Weighted clusters for the SU(3) Heisenberg model on a bond-depleted simple cubic lattice, J = (0.5, 1, 0.5, 0.2)

SU(3) spins, each with three colours, sit on an infinite simple cubic lattice with 1/3 of its bonds removed. Its 3D cell has three sites (A1, A2, B), and A1(1,0,0) is A1 shifted by (1,0,0) cells. Each cell's six bonds form four symmetry classes:
class 1, J₁ = 0.5: A1–A1(1,0,0), A2–A2(1,0,0) (making chains)
class 2, J₂ = 1: A1–B(0,0,−1), A2–B (making three-site paths)
class 3, J₃ = 0.5: A1–A2(0,−1,0) (making dimers)
class 4, J₄ = 0.2: A1–A2 (making dimers)
H = Σ J Pᵢⱼ counts each bond once. Pᵢⱼ swaps two sites' colours. Bound the ground-state energy per site, e.

Bounds are rounded outwards (lower ones down, upper ones up). Gaps and percentages come from the printed numbers.

Let p₁, p₂, p₃, p₄ be the means of ⟨P⟩ over each class. Then e = (1/3)p₁ + (2/3)p₂ + (1/6)p₃ + (1/15)p₄. The contents of Young diagrams with at most three rows show p₂ ≥ −1 on a bond, 2p₁ + p₂ + p₃ ≥ −2 on a four-arm star (A1, A1(1,0,0), A1(−1,0,0), A2(0,−1,0), B(0,0,−1)) and 2p₁ + p₂ + p₃ + p₄ ≥ −2 on a five-arm star (A1, A2, A1(1,0,0), A1(−1,0,0), A2(0,−1,0), B(0,0,−1)). Multiplying by 0.5, 0.1 and 1/15 and summing gives e ≥ −0.8334.

Any state bounds e from above. These repeat a unit along the given cell vectors, perhaps with commuting or disjoint gates on top, so that interval arithmetic can evaluate them on the infinite lattice.
optimized unit | repeated by | e ≤
six unentangled spins | (2,0,0) (1,0,−1) (0,1,0) | 10⁻⁶
one 9-site cluster | (2,−1,0) (1,1,0) (0,0,1) | −0.5454
one 9-site cluster joined by three 3-site gates | (1,1,0) (1,0,1) (1,−1,−1) | −0.5576

For Anderson's cluster bound, spread one cell's total couplings, 1 for p₁, 2 for p₂, 0.5 for p₃ and 0.2 for p₄, over the matching terms in a cluster, to make an operator W. Averaged over its symmetry copies, ⟨W⟩ = 3e in the ground state, so e ≥ λ/3 for its lowest eigenvalue λ. The weights can be tuned, and other terms added with weights that cancel over equivalent places, since neither changes that average. These are four of 20 clusters tried with tuned weights, each the best trade-off of bound and simplicity in its size range, except II, picked as a weaker contrast:
I, a class-2 bond with its five neighbours and one further site: A1, B(0,0,−1), A2, A2(0,−1,0), A2(0,0,−1), A1(0,−1,0), A1(1,0,0), A1(−1,0,0)
II, A1 with its five neighbours and two further sites: A1, A2(0,−1,0), A2, B(0,0,−1), A1(0,−1,0), A1(1,0,0), A1(−1,0,0), B
III, a class-2 bond with its five neighbours and three further sites: A1, B(0,0,−1), A2, A2(0,−1,0), A2(0,0,−1), A1(0,1,0), A1(1,0,0), A1(−1,0,0), A2(1,0,0), A2(−1,0,0)
IV, B with its two neighbours and eight further sites: B, A2, A1(0,0,1), A1, A2(0,0,1), A1(0,1,0), A2(0,−1,1), A2(1,0,0), A2(−1,0,0), A1(1,0,1), A1(−1,0,1)

The table has certified lower bounds on e, with the number of free weights in brackets. The gap is from a row's best bound to the best trial state's energy, relative to 0.9687, that state's depth below the infinite-temperature energy 37/90.
cluster | sites | bonds by class | equal weights | tuned weights | added pair terms | added three-site terms | gap | seconds
I | 8 | 2+2+1+2 | −0.7233 | −0.6830 (2) | −0.6792 (3) | −0.6787 (5) | 13% | 0.6
II | 8 | 2+2+1+2 | −0.8454 | −0.8168 (2) | −0.8160 (4) | −0.8157 (8) | 27% | 0.6
III | 10 | 4+2+2+3 | −0.8216 | −0.6828 (4) | −0.6765 (9) | not run | 12% | 3
IV | 11 | 4+2+2+2 | −0.6609 | none free | −0.6609 (1) | not run | 11% | 4

Number the sites of IV from 1 to 11. Equal weights put 0.25 for p₁ on 2–8, 2–9, 3–10, 3–11; 1 for p₂ on 1–2, 1–3; 0.25 for p₃ on 2–6, 3–7; 0.1 for p₄ on 2–4, 3–5. For the Young diagrams [5,4,2], [5,3,3], [4,4,3], [5,5,1], [6,3,2], W's lowest levels are −1.9825, −1.9792, −1.9687, −1.9650, −1.9647, and no other sector goes below the least of them. Interval Cholesky factorization proves W ≥ −1.9825, so e ≥ −0.6609.

So −0.6609 ≤ e ≤ −0.5576, which is 0.5576 to 0.6609 below the unentangled state's 0. Diagonalizing 9 sites with periods (2,1,0) (1,−1,0) (0,1,1) gives an uncertified −0.5124, which the upper bound rules out for the infinite lattice.
uncertified mean | optimum of cluster IV | best trial state | difference × coefficient in e
p₁ | −0.2769 | −0.0435 | 0.0778
p₂ | −0.8000 | −0.8926 | −0.0617
p₃ | −0.2298 | 0.1783 | 0.0680
p₄ | 0.0469 | 0.3333 | 0.0191
The last column adds up to 0.1032, which differs from cluster IV's gap of 0.1033 owing to rounding.

Retuning cluster I, without added terms, at other values of J₁ gives these bounds, beside its uncertified means:
J₁ | e ≥ | p₁ | p₂ | p₃ | p₄
−0.1 | −0.7080 | 0.61 | −0.89 | −0.45 | −0.003
0.1 | −0.6606 | 0.11 | −0.89 | −0.44 | 0.01
0.3 | −0.6602 | −0.09 | −0.88 | −0.35 | 0.003
0.7 | −0.7242 | −0.41 | −0.77 | −0.14 | 0.07
0.9 | −0.7891 | −0.55 | −0.69 | −0.05 | 0.12
1.3 | −0.9535 | −0.66 | −0.60 | 0.06 | 0.17
Used as a trial state at another J₁, the original ground state has energy e + ((2/3)p₁)(J₁ − 0.5), which can't be below that row's bound. Since e ≤ −0.5576, J₁ = 1.3 gives p₁ ≥ (−0.9535 + 0.5576)/(8/15) ≥ −0.743 and J₁ = −0.1 gives p₁ ≤ (−0.7080 + 0.5576)/(−0.4) ≤ 0.376.